Ground-state conditions that use the Hamiltonian: 6 electrons in 7 orbitals of the molecule CH₄BCl (SMILES BCCl) with its B–C bond stretched to 2.80 Å

The molecule CH₄BCl (SMILES BCCl), with its B–C bond stretched from 1.56 to 2.80 Å. Bond lengths in Å: C–Cl 1.80; B–H4 1.17. We keep 6 electrons in 7 localized RHF/6-31G* orbitals, and freeze the other 26. Filled in the mean field: 1 = σ(C–Cl), 2 = σ(B–C), 3 = σ(B–H4). Empty: 4 = p(B), 5 = σ*(C–Cl), 6 = σ*(B–C), 7 = σ*(B–H4).

H = Σ h_pq E_pq + ½ Σ (pq|rs)(E_pq E_rs − δ_qr E_ps), where E_pq = a_p†a_q + b_p†b_q, and a and b annihilate up and down electrons. Our bounds are for this finite model, defined by these rounded integrals, with h_pq = h_qp, (pq|rs) = (qp|rs) = (rs|pq) and all others zero. Repulsion integrals under 10 were replaced by their mean field. All energies are in millihartree.
h11 = −2228, h22 = −1965, h33 = −2066, h44 = −1583, h55 = −1567, h66 = −1741, h77 = −1233, h12 = −108, h13 = 5, h15 = −179, h16 = 32, h23 = −27, h25 = −45, h26 = 100, h27 = −11, h36 = −30, h37 = −54, h56 = 42, h57 = 15, h67 = −119
(11|11) = 616, (11|22) = 318, (11|33) = 136, (11|44) = 156, (11|55) = 528, (11|66) = 278, (11|77) = 143, (22|22) = 456, (22|33) = 251, (22|44) = 285, (22|55) = 351, (22|66) = 408, (22|77) = 259, (33|33) = 646, (33|44) = 415, (33|55) = 143, (33|66) = 321, (33|77) = 595, (44|44) = 481, (44|55) = 160, (44|66) = 354, (44|77) = 412, (55|55) = 530, (55|66) = 306, (55|77) = 148, (66|66) = 425, (66|77) = 328, (77|77) = 596
(12|12) = 14, (15|15) = 130, (16|16) = 10, (24|24) = 13, (25|25) = 21, (26|26) = 137, (27|27) = 12, (34|34) = 38, (36|36) = 21, (37|37) = 139, (46|46) = 22, (47|47) = 30, (56|56) = 16, (67|67) = 21
(11|12) = 32, (11|16) = 20, (11|25) = 28, (11|26) = −101, (11|27) = −16, (11|37) = 13, (11|56) = −16, (11|67) = 14, (22|12) = 14, (22|15) = 80, (22|16) = −17, (22|23) = 15, (22|26) = −66, (22|27) = −12, (22|36) = 21, (22|37) = 36, (22|67) = 18, (33|12) = −11, (33|15) = 16, (33|16) = −18, (33|23) = −15, (33|26) = 91, (33|27) = 36, (33|36) = −12, (33|37) = −44, (44|15) = 17, (44|16) = −21, (44|26) = 100, (44|27) = 10, (44|37) = 73, (44|67) = −11, (55|12) = 26, (55|15) = 52, (55|16) = 15, (55|25) = 16, (55|26) = −125, (55|27) = −17, (55|36) = 11, (55|37) = 13, (55|67) = 18, (66|15) = 64, (66|16) = −18, (66|23) = 13, (66|36) = 16, (66|37) = 57, (77|12) = −10, (77|15) = 17, (77|16) = −19, (77|23) = −13, (77|26) = 91, (77|27) = 33, (77|37) = −60
(12|15) = 10, (12|25) = 14, (12|26) = −19, (12|56) = −11, (15|16) = −10, (15|26) = −46, (15|56) = 11, (23|36) = 13, (23|37) = 17, (24|34) = 11, (24|46) = 16, (25|56) = −16, (26|27) = 15, (26|37) = 23, (26|67) = −12, (27|37) = −11, (27|67) = 10, (34|46) = 10, (34|47) = 30, (36|67) = 17

We want to raise a lower bound on the energy E of the lowest singlet by using that it is an eigenstate, and not just any state. The variational 2-RDM (two-electron reduced density matrix) lower bound, or bootstrap, is a semidefinite program. Its unknowns are the one- and two-body moments (expectation values), and it minimizes ⟨H⟩ under conditions that the true state meets. The moments that it finds, the minimizer, need not be those of any state. They can be taken real, and averaged over spin rotations and the changes of orbitals' signs that leave H unchanged. They obey the sum rules ⟨N⟩ = 6, ⟨E_pq N⟩ = 6⟨E_pq⟩ and ⟨S²⟩ = 0, with ⟨b_p†a_q S₊⟩ = 0 since S₊ = Σ a_p†b_p annihilates a singlet. The usual conditions are ⟨O†O⟩ ≥ 0 for every O that removes two electrons (the P condition), adds two (Q) or moves one (G), and each splits into a singlet and a triplet block by the spin of O. We first tried the removal, attachment and spin-flip conditions below on top of P, Q and G, with thresholds just under the exact ones, but together they closed under 1% of the gap. So, to give them more to do, we start with P and Q alone. At each step we try further conditions, going on to larger ones, up to a limit, if none gains much. We shortlist them by their results, and from that list keep the cheapest that gains at least nine tenths as much as the best.

For orbital 1, say, α1 = a1†a1, β1 = b1†b1, α1′ = 1 − α1, n1 = E11, m1 = 2 − n1, S1 is its spin, and z1, s1 and d1 project on zero, single and double occupation. A configuration lists the number of electrons in each orbital. The upper bound comes from a trial state, here the lowest singlet eigenvector, at −8079.608. Its main configurations, with their weights rounded down, are 2220000 90.0%, 2020020 6.8%, 0220200 0.76%, 2200002 0.61%, 2120010 0.42%, 1120110 0.28%. Numbers are computed in floating point unless they are called proved. Proved bounds are rounded outwards. Unproved energies and gains can be off by 1 in their last digit, as we round them so that they add up. Working uses the printed numbers, an expectation value given without working uses the unrounded moments, and a 0 may be a small number rounded.

Erdahl's T1 condition is ⟨O†O + OO†⟩ ≥ 0 for any sum O of products of three annihilators. The three-body terms cancel.
If O takes the state into sectors whose energies are all at least E + Δ, then ⟨O†[H, O]⟩ ≥ Δ⟨O†O⟩. With O a combination of single annihilators (removal) or creators (attachment), this is a matrix condition on the two-body moments, as in the extended Koopmans theorem. For spin flips, O is a combination of the a_p†b_q, and we add the same inequality for O†, which cancels the three-body terms.

We need proved thresholds Δ. The trial state proves E ≤ −8079.607, and P, Q, G and all of T1 prove these bounds on the neighbouring sectors, all rounded outwards.
Removing an electron gives a doublet, at least −7708.327. So removal energies are at least −7708.327 − (−8079.607) ≥ 371.
Adding an electron gives a doublet, at least −8025.120. So attachment energies are at least −8025.120 − (−8079.607) ≥ 54.
Flipping a spin gives a triplet, at least −7984.660. So spin-flip energies are at least −7984.660 − (−8079.607) ≥ 94.

Step 1. P and Q give −8614.197, which leaves a gap of 534.589. We show a few of the moments, rounded, in units of 10⁻³. We mostly pick ones that differ a lot from the trial state's, or that a test below depends on.
moment | meaning | trial state | minimizer
m3 | holes in σ(B–H4) | 18 | 1000
n4 | electrons in p(B) | 4 | 998
n5 | electrons in σ*(C–Cl) | 21 | 999
m1n5 | holes in σ(C–Cl) times electrons in σ*(C–Cl) | 38 | 1980
E51 | an electron from σ(C–Cl) to σ*(C–Cl) | 29 | 0
E62 | an electron from σ(B–C) to σ*(B–C) | 64 | −35
E42E64 | electrons from σ(B–C) to p(B) and from p(B) to σ*(B–C) | 0 | 408
Against the trial state, the minimizer changes the terms of H that move no electrons by +433.77. Among the others, it saves most on moving an electron from σ(B–C) to σ*(B–C) (−813.36).
With K = n4 + n5 + n6 + n7 electrons excited, ⟨K(K − 1)⟩/⟨K⟩ would be 1 for double excitations alone. It is 1.04 in the trial state and 3.10 in the minimizer, whose excitations come in larger bunches.

The largest Δ at which each condition holds in the trial state is 386 for removal, 102 for attachment and 98 for spin flips, and in the minimizer 602, 193 and −3. That leaves out the eigenvectors of the right-hand side's matrix with eigenvalues under 0.0001.

At each step we search separately for broken removal, attachment and spin-flip inequalities, and reserve up to two numbered tests for them in this step, and up to one in each later step, even if other kinds of test promise more. To find the other numbered tests, we scan thousands of simple inequalities at the minimizer, and pick a few that it breaks, favouring short ones with a large estimated gain.

(1) This tests the energy of flipping a spin in p(B), with O = a4†b4. We write out the commutator's largest terms, with the moments as plain numbers, and add the others last.
⟨[O†, [H, O]]⟩ = ⟨−(128/3) E42E64 − (64/3) E62n4 + (104/3) S2·S4 + (176/3) S4·S6 − (88/3) E42E34 − (80/3) E43E64 + 80 S4·S7 + …⟩ = −(128/3)(0.408) − (64/3)(−0.6395) + (104/3)(0.0669) + (176/3)(0.0256) − (88/3)(−0.0039) − (80/3)(0.0032) + 80(0.0008) + (−0.05) ≈ 0.1
⟨O†O + OO†⟩ = ⟨n4 − 2 d4⟩ = 0.9976
With Δ = 94, ⟨[O†, [H, O]]⟩ − Δ⟨O†O + OO†⟩ = 0.1 − 94(0.9976) ≈ −93.67, which is impossible. The trial state gives 0.

(2) An orbital that is empty or doubly occupied acts as a spin ½ (Anderson's pseudospin), which adding a pair flips. W = ¼[(n1 − 1)(n5 − 1) + (E15² + E51²)] is a product of the pseudospins of σ(C–Cl) and σ*(C–Cl). It is ¼ or −¾ if neither is singly occupied, and otherwise 0. So W ≥ −¾(1 − s5).
⟨¾(1 − s5) + W⟩ = ⟨½ + ¼ m1 − ½ n5 + (3/2) d5 − ¼ m1n5 + ½ E51²⟩ = 500 + ¼(1000) − ½(999) + (3/2)(0) − ¼(1980) + ½(−3) = −246, which is impossible. The trial state gives 407. Mixing in 246/653 ≈ 38% of the trial state would repair it, so alone it can close at most that much of the gap.

T2 is like T1, but for products of a creator followed by two annihilators. Braces limit O to some orbitals. Doublet or quartet limits O to that spin. We can ask that a few orbitals have a positive reduced density matrix, with only the electron numbers and spins that the other orbitals can complete. Its higher moments are new unknowns, shared with any other condition on those orbitals.
A condition's cost is its number of Lagrange multipliers: one for an equation or inequality, and r(r + 1)/2 for each spin block with r rows, which makes 3724 for P, Q and G. Its least eigenvalue is that of its matrix at the current minimizer, in the moments' units, with a row for each distinct product of operators. Its gain is the rise in the bound when we add it and solve again. A density matrix has a row for each allowed state. Higher moments are chosen to make the least eigenvalue as large as possible, even where kept conditions share them.
To search for good orbitals for a type of condition, we estimate the gains of many choices, solve with up to three of the most promising, and list the best. Other candidates may just take the orbitals of a numbered test. In all we solve with 11 conditions, and list 9.
condition | cost | least eigenvalue | gain
(2) alone | 1 | – | 79.792
(1) alone | 1 | – | 211.803
density matrix of {1,5} | 15 | −123 | 326.459
attachment energies ≥ 54 | 28 | – | 0.000
removal energies ≥ 371 | 28 | – | 0.000
quartet T2 on {2,3,4} | 45 | −440 | 61.395
triplet G | 1225 | −989 | 122.381
spin-flip energies ≥ 94 | 1225 | – | 409.980
singlet G | 1225 | −1996 | 526.990
We keep singlet G, and the gap falls to 7.599.

Step 2. The unit is now 10⁻⁴.
moment | meaning | trial state | minimizer
z3 | σ(B–H4) empty | 81 | 142
m1m3 | holes in σ(C–Cl) times holes in σ(B–H4) | 4 | 226
m2m3 | holes in σ(B–C) times holes in σ(B–H4) | 45 | 343
S3·S5 | spin correlation of σ(B–H4) and σ*(C–Cl) | 0 | 45
E73² | a pair from σ(B–H4) to σ*(B–H4) | −1632 | −1972
⟨K(K − 1)⟩/⟨K⟩ is 1.59, against 1.04 in the trial state.

(3) The spin of σ(B–H4) can't pair fully with σ(B–C) and σ*(B–H4) at once. They have spin j ≤ 1, and its product with a spin ½ is at least −(j + 1)/2. So S3·(S2 + S7) ≥ −s3.
⟨s3 + S2·S3 + S3·S7⟩ = −87 + (−8) + (−29) = −124, which is impossible. The trial state gives 6.5.

(4) The spin of σ*(C–Cl) can couple to σ(B–H4) only while that holds one electron, and S3·S5 is −¾ in a singlet and ¼ in a triplet. So S3·S5 ≤ ¼ s3.
⟨¼ s3 − S3·S5⟩ = ¼(−87) − 45 ≈ −67, which is impossible. The trial state gives 4.4.

T2′ extends T2 by letting each of its two squares add its own single annihilators, on any of the same orbitals, to O. The stability condition is ⟨[O†, [H, O]]⟩ ≥ 0 for every combination O of the E_pq, which keeps N and S and so can't lower the energy.
We solve with 14 conditions, and list 10.
condition | cost | least eigenvalue | gain
(4) alone | 1 | – | 0.444
density matrix of {3,5} | 15 | −33 | 0.770
removal energies ≥ 371 | 28 | – | 0.000
attachment energies ≥ 54 | 28 | – | 0.000
quartet T2 on {3,6,7} | 45 | −122 | 1.938
T2′ on {3,7} | 81 | −77 | 1.248
(3) for every choice of orbitals | 105 | – | 1.852
triplet G | 1225 | −110 | 3.695
spin-flip energies ≥ 94 | 1225 | – | 0.000
stability condition | 1225 | – | 0.000
The last addition has cut the gain of spin-flip energies ≥ 94 from 409.980 to 0.000. We keep triplet G, and the gap falls to 3.904.

Step 3.
moment | meaning | trial state | minimizer
m1n5 | holes in σ(C–Cl) times electrons in σ*(C–Cl) | 383 | 446
m2m3 | holes in σ(B–C) times holes in σ(B–H4) | 45 | 309
m2n5 | holes in σ(B–C) times electrons in σ*(C–Cl) | 74 | 294
m3n5 | holes in σ(B–H4) times electrons in σ*(C–Cl) | 4 | 241
E51E62 | electrons from σ(C–Cl) to σ*(C–Cl) and from σ(B–C) to σ*(B–C) | 1035 | 1215
⟨K(K − 1)⟩/⟨K⟩ is 1.57, against 1.04 in the trial state.

(5) X = α1′ + α2′ − α5 takes integer values, so X(X − 1) ≥ 0.
⟨½X(X − 1)⟩ = ⟨α5 + α1′α2′ − α1′α5 − α2′α5⟩ = 126 + 25 − 121 − 66 = −36, which is impossible. The trial state gives 0.

Three sets in braces give the orbitals for each of O's three factors.
We solve with 18 conditions, and list 9.
condition | cost | least eigenvalue | gain
removal energies ≥ 371 | 28 | – | 0.000
attachment energies ≥ 54 | 28 | – | 0.000
(5) for every choice of orbitals | 35 | – | 0.486
quartet T2 on {2,3,7} | 45 | −43 | 0.635
T2′ on {2,5} | 81 | −26 | 0.030
T1 on {1,2,5,6} | 220 | −59 | 1.062
quartet T2 on {2,3,6,7} | 300 | −56 | 1.348
T2 on {2,3,6,7}†{2,3}{3,7} | 484 | −55 | 1.021
spin-flip energies ≥ 94 | 1225 | – | 0.000
We keep quartet T2 on {2,3,6,7}, and the gap falls to 2.556.

Step 4.
moment | meaning | trial state | minimizer
d5 | σ*(C–Cl) doubly occupied | 88 | 106
m1m3 | holes in σ(C–Cl) times holes in σ(B–H4) | 4 | 177
m2n5 | holes in σ(B–C) times electrons in σ*(C–Cl) | 74 | 213
m3n5 | holes in σ(B–H4) times electrons in σ*(C–Cl) | 4 | 156
E51E62 | electrons from σ(C–Cl) to σ*(C–Cl) and from σ(B–C) to σ*(B–C) | 1035 | 1221
Against the trial state, the minimizer changes the terms of H that move no electrons by +3.81. Among the others, it saves most on moving two electrons from σ(C–Cl) and σ(B–C) to σ*(C–Cl) and σ*(B–C) (−1.71), then a pair from σ(C–Cl) to σ*(C–Cl) (−1.12), then a pair from σ(B–C) to σ*(C–Cl) (−0.78).
⟨K(K − 1)⟩/⟨K⟩ is 1.39, against 1.04 in the trial state.

(6) X = α1′ + α2′ + β4 − α4 − α5 takes integer values, so X(X − 1) ≥ 0.
⟨½X(X − 1)⟩ = ⟨α4 + α5 + α1′α2′ − α1′α4 + α1′β4 − α1′α5 − α2′α4 + α2′β4 − α2′α5 − α4β4 + α4α5 − β4α5⟩ = 38 + 124 + 31 − 20 + 24 − 120 − 17 + 14 − 47 − 35 + 20 − 22 = −10, which is impossible. The trial state gives 0.

(7) W = S1·S5 − S2·S5 vanishes unless σ*(C–Cl) has an unpaired electron. If only orbital 1 has one too, W ≥ −¾, and if only 2 has, W ≥ −¼. If both have, W is 0 in the quartet and ±½√3 in the doublets. So, rounding down, W ≥ −⅞ s5.
⟨⅞ s5 + S1·S5 − S2·S5⟩ = ⅞(36) + (−29) − 19 = −16.5, which is impossible. The trial state gives 5.7. So alone it can close at most 16.5/22.2 ≈ 74% of the gap.

We solve with 20 conditions, and list 12.
condition | cost | least eigenvalue | gain
(7) alone | 1 | – | 0.050
(6) alone | 1 | – | 0.087
attachment energies ≥ 54 | 28 | – | 0.000
removal energies ≥ 371 | 28 | – | 0.000
T2′ on {2,5} | 81 | −19 | 0.026
(7) for every choice of orbitals | 210 | – | 0.052
quartet T2 on {1,2,5,6} | 300 | −28 | 0.600
density matrices of {1,2,5}, {1,2,6}, {1,5,6} and {2,5,6} | 420 | −2.6 | 0.651
T2′ on {1,2,5} | 606 | −25 | 0.310
T1 on {1,2,5,6,7} | 875 | −37 | 1.003
spin-flip energies ≥ 94 | 1225 | – | 0.000
quartet T2 on {2,3,5,6,7}†{1,3,5,6}{2,3,5,6} | 1275 | −29 | 0.724
We keep T1 on {1,2,5,6,7}, and the gap falls to 1.553.

Step 5. The unit is now 10⁻⁵.
moment | meaning | trial state | minimizer
d4 | p(B) doubly occupied | 219 | 321
m1m3 | holes in σ(C–Cl) times holes in σ(B–H4) | 43 | 1357
m3n5 | holes in σ(B–H4) times electrons in σ*(C–Cl) | 40 | 1174
S2·S4 | spin correlation of σ(B–C) and p(B) | 0 | −85
E51E62 | electrons from σ(C–Cl) to σ*(C–Cl) and from σ(B–C) to σ*(B–C) | 10347 | 11377
⟨K(K − 1)⟩/⟨K⟩ is 1.24, against 1.04 in the trial state.

(8) W = 2 S2·S4 + S4·S7 vanishes unless p(B) has an unpaired electron. If only orbital 2 has one too, W ≥ −3/2, and if only 7 has, W ≥ −¾. If both have, W is ¾ in the quartet and −¾ ± ½√3 in the doublets. So, rounding down, W ≥ −(13/8) s4.
⟨(13/8) s4 + 2 S2·S4 + S4·S7⟩ = (13/8)(42) + 2(−85) + 1 ≈ −101, which is impossible. The trial state gives 0.

We solve with 22 conditions, and list 12. From a long list like this one we also drop some at random, but never the best of all.
condition | cost | least eigenvalue | gain
(8) alone | 1 | – | 0.026
attachment energies ≥ 54 | 28 | – | 0.000
removal energies ≥ 371 | 28 | – | 0.000
(8) for every choice of orbitals | 210 | – | 0.030
T2′ on {2,4,6} | 606 | −51 | 0.047
spin-flip energies ≥ 94 | 1225 | – | 0.000
quartet T2 on {2,3,5,6,7}†{1,3,5,6}{2,3,5,6} | 1275 | −155 | 0.129
quartet T2 on {1,2,4,6,7} | 1275 | −74 | 0.113
T1 on {1,2,3,4,6,7} | 2695 | −165 | 0.435
T2′ on {2,3,4,7} | 2928 | −121 | 0.173
all of T1 | 6958 | −247 | 0.642
T2 on {1,2,3,4,6}†{1,3,4,6}{1,2,3,4,6} | 8535 | −287 | 0.198
We keep all of T1, and the gap falls to 0.911.

How much does the threshold matter? The least spin-flip energy, from the sectors' lowest eigenvalues, is 97.3. We impose the spin-flip condition with several thresholds, valid or not.
Δ | bound at the start | with our other additions
44 | −8244.515 | −8080.519
94 | −8204.217 | −8080.519
103 | −8199.053 | −8079.259
148 | −8160.496 | over 100 above the trial state
198 | −8070.798 | over 100 above the trial state
From Δ = 103 on, a result lies above the trial state's −8079.608. So a threshold that is only guessed can give a false bound.

Our five additions cost 10583. Leaving out each addition in turn would lose 4.611, 0.052, 0.161, 0.000 and 0.642. So T1 on {1,2,5,6,7} could now be dropped. For comparison, P, Q and G leave 3.904 alone, or 0.063 with all of T2′.

For the conditions that we kept, the Lagrange multipliers write H as a constant plus terms with nonnegative expectation values (a sum-of-squares certificate, too long to print). Rounding them and the trial state, checking in exact arithmetic and rounding the result outwards proves −8080.520 ≤ E ≤ −8079.607.
Evaluating the certificate in the trial state shows where the remaining gap is, rounded so as to add up: 0.082 in P, 0.024 in Q, 0.324 in singlet G, 0.071 in triplet G, 0.062 in quartet T2 on {2,3,6,7} and 0.348 in all of T1. The other condition has under 0.001.